An electron in a layer with an electric field and a Robin wall: local-energy bounds

In effective atomic units, H = −½ d²/dz² + 0.005z acts in the 1D continuum region 0 < z < 10, with ∂ψ/∂z = 0.25ψ at z = 0 and ψ = 0 at z = 10. The electric force is 0.005, towards the left wall. Bound E, the second level, from both sides.

Bounds, including intermediate ones, are rounded outwards (lower ones down, upper ones up). Gaps and shortfalls come from the printed numbers.

Since 0.005z ≥ 0, and the second level without it is at least 0.1332, E ≥ 0.1332.

Put z = 10x and write ψ = f(x). On 0 < x < 1,
  Hf = [−f″ + 10x f]/200.
The boundary conditions are f′(0) = (5/2)f(0) and f(1) = 0. Any such f with one simple node and a bounded local energy e = Hf/f is the second eigenfunction of H − e, with eigenvalue 0, so E lies between the extremes of e. The node is put at x = 4/11. For e to stay finite, f needs f″(1) = 0 and f″(4/11) = 0.

The simplest choice is f = 16640 + 41600x − 336048x² + 184660x³ + 287353x⁴ − 194205x⁵ = (1 − x)(4 − 11x)(4160 + 26000x + 2048x² − 17655x³). Then e = (84012 + 197350x + 130000x² + 10240x³ − 88275x⁴)/(416000 + 2600000x + 204800x² − 1765500x³), which is least near x = 0.35 and greatest at x = 1, so 0.1318 ≤ E ≤ 0.2291.

Degree 8 allows:
  f = (1 − x)(4 − 11x)(448 + 2800x + 2248x² − 4637x³ − 3387x⁴ + 5764x⁵ − 1815x⁶) = 1792 + 4480x − 28080x² − 21468x³ + 80735x⁴ + 22854x⁵ − 130977x⁶ + 90629x⁷ − 19965x⁸,
  f′ = 4480 − 56160x − 64404x² + 322940x³ + 114270x⁴ − 785862x⁵ + 634403x⁶ − 159720x⁷,
  f″ = −56160 − 128808x + 968820x² + 457080x³ − 3929310x⁴ + 3806418x⁵ − 1118040x⁶,
  200·Hf = 56160 + 146728x − 924020x² − 737880x³ + 3714630x⁴ − 2999068x⁵ + 1346580x⁶ − 1309770x⁷ + 906290x⁸ − 199650x⁹,
  e = (7020 + 44666x + 32690x² − 92479x³ + 27635x⁴ − 16935x⁵ + 28820x⁶ − 9075x⁷)/(44800 + 280000x + 224800x² − 463700x³ − 338700x⁴ + 576400x⁵ − 181500x⁶).
Expand both polynomials in x^j(1 − x)^(7 − j):
j | numerator | denominator | ratio
0 | 7020 | 44800 | 0.15670
1 | 93806 | 593600 | 0.15803
2 | 448106 | 2845600 | 0.15747
3 | 986661 | 6428300 | 0.15349
4 | 1123639 | 7222500 | 0.15557
5 | 655406 | 4166900 | 0.15729
6 | 188525 | 1218000 | 0.15478
7 | 22342 | 142100 | 0.15723
The denominators are positive, so f has no other zero and e is a weighted mean of the ratios. Rows 3 and 1, rounded outwards, prove 0.15348 ≤ E ≤ 0.15803. Subdivision sharpens that to 0.15555 ≤ E ≤ 0.15729, with e least near x = 0.47.

The next level is Δ ≈ 0.200 higher. Polynomials that share a numerical solution's node, near x = 0.3647, are fitted to flatten e about its energy. Checked exactly, they give:
degree | lower | upper | gap/Δ | seconds
7 | 0.1520 | 0.1594 | 0.037 | 0.01
9 | 0.15612 | 0.15641 | 0.0015 | 0.02
11 | 0.1562735 | 0.1562785 | 2.5e-5 | 0.03
13 | 0.156275984 | 0.156276014 | 1.5e-7 | 0.03

At E ≈ 0.15628 the eigenfunction's series begins 1 + 2.5x − 15.6x² − 11.4x³ + 42.8x⁴ + 9.93x⁵, and f/1792 begins 1 + 2.5x − 15.7x² − 12.0x³ + 45.1x⁴ + 12.8x⁵. The printed f of degree 8 has ⟨z⟩ ≈ 4.689, against 4.678 for the eigenfunction (both uncertified). Its bounds are 0.0087 Δ apart, while its mean energy is only 6.9e-6 Δ below E (from unrounded values). With the node held at 4/11, the fit of degree 13 gives only 0.1557 ≤ E ≤ 0.1573, a gap of 0.0080 Δ. The comparison bound falls short of the best upper bound by 0.12 Δ (potential's minimum).

Local-energy bounds on the same level with ∂ψ/∂z = −σψ at z = 10:
σ | lower | upper
0 | 0.09430 | 0.09431
0.1 | 0.10397 | 0.10398
1 | 0.13792 | 0.13793
∞ (ψ = 0) | 0.15627 | 0.15628